One electron on the bare nuclei of C₃H₈OS (SMILES OCCCS)

The 13 nuclei of C₃H₈OS are fixed by this idealized Z-matrix, in bohr and degrees:
O1
C2 O1 2.7
C3 C2 2.9 O1 110
C4 C3 2.9 C2 112 O1 −60
S5 C4 3.45 C3 111 C2 −175
H6 O1 1.85 C2 107 C3 −175
H7 C2 2.05 O1 108 H6 −55
H8 C2 2.05 O1 109 H6 60
H9 C3 2.05 C2 109 O1 60
H10 C3 2.05 C2 109 O1 175
H11 C4 2.05 C3 111 C2 65
H12 C4 2.05 C3 111 C2 −55
H13 S5 2.55 C4 97 C3 65
One nonrelativistic electron in ℝ³ has H = −½Δ − Σ Zᵢ/rᵢ in atomic units. We enclose the deepest levels of this ion, C₃H₈OS⁴⁹⁺.

Bounds are rounded outwards (lower ones down, upper ones up). Percentages come from the printed numbers.

Near a nucleus Z, the other 12 attract by Φ + U₁ + U₂ + …, where the multipole Uₗ has the angular mean square (Mₗrˡ)²/(2l+1), so M₁ is the field. Its 1s level should be near e = −Z²/2 − Φ. Distances are shown rounded, but all sums use them unrounded.
S5: Φ = 8/8.81 + 6/7.88 + 6/5.24 + 6/3.45 + 1/10.6 + 1/9.32 + 1/8.54 + 1/5.63 + 1/5.53 + 2×1/4.52 + 1/2.55 ≈ 6.064, so e ≈ −134.064. The fields, 0.50 from C4, 0.22 from C3, 0.15 from H13, 0.10 from O1 and 8 more, combine to M₁ = 1.06; M₂ = 0.193 and M₃ = 0.058.

Cutting space into disjoint balls and their exterior, with Neumann conditions, lowers every level. For a nucleus alone in a ball of radius d, the slopes of hydrogen's regular s and p solutions at Zd give floors, in units of Z²: S (d = 1) has its first two levels above −0.501×256 and −0.126×256; O (d = 0.7) has no level under −0.503×64; C (d = 0.7) has no level under −0.522×36; H (d = 0.5) has no level under −3.056. In O1's ball the others attract by at most Σ Z/(distance − 0.7) ≈ 6/2 + 6/3.89 + 6/4.86 + 16/8.11 + 1/1.15 + 1/3.16 + 1/3.19 + 1/4.34 + 1/5.64 + 1/4.37 + 1/5.45 + 1/9.04, which rounds up to 10.2. The exterior's potential is harmonic, so it is lowest on some ball's surface. For each ball, here are that attraction, the floors under its first two levels, and the floor under the potential on its surface.
ball | others | first | second | surface
O1 | 10.2 | −42.4 | – | −21.7
C2 | 13.4 | −32.2 | – | −22.0
C3 | 14.1 | −32.9 | – | −22.7
C4 | 14.6 | −33.4 | – | −23.2
S5 | 7.8 | −136.1 | −40.1 | −23.8
H11 (the worst H) | 14.0 | −17.1 | – | −16.0
So at most one level lies under ρ = −42.4, set by O1's first level, and the ground energy is at least −136.1, against −1250 for the united atom. The balls tried give no ρ a full hartree above the 1s levels of C and O, so those aren't enclosed.

With that count, Temple's lower bound lies about σ²/(−42.4 − e) under the energy of a trial function with variance σ². A plain 1s has σ² ≈ M₁²/Z² + 9M₂²/2Z⁴ + 45M₃²/Z⁶. The factor 1 + Σ Uₗ(1/(lZ²) + r/((l+1)Z)), over l ≤ L, cancels those multipoles and gains about 9M₁²/4Z⁴ + 15M₂²/2Z⁶ + 525M₃²/8Z⁸.
S5: σ² ≈ 1.06²/256 + 0.193²/14564 + 0.058²/372827 ≈ 0.0044, and with every remainder bounded it is at most 0.0045, costing 0.0045/91.7 = 4.9×10⁻⁵. Polarizing gains 3.9×10⁻⁵ + 1.7×10⁻⁸ + 5.1×10⁻¹¹, and leaves σ² ≤ 2.8×10⁻⁶, 2.1×10⁻⁸, 1.1×10⁻⁸ for L = 1, 2, 3.

Temple's and Ritz's bounds take 0.1 s of interval arithmetic. The table has the level's enclosure without polarization, its widths before rounding as L grows, and the best enclosure.
level | near | L=0 | widths at L=1, 2, 3 | best | width/Φ
1 | S5 | [−134.063970, −134.063921] | 3×10⁻⁸, 2×10⁻¹⁰, 1×10⁻¹⁰ | [−134.063960400, −134.063960399] | 2×10⁻⁸%

To more digits S5's e is in [−134.0639215, −134.0639214], so level 1 lies between 3.88×10⁻⁵ and 3.90×10⁻⁵ below it. The balls' −136.1 was 1.5% too low.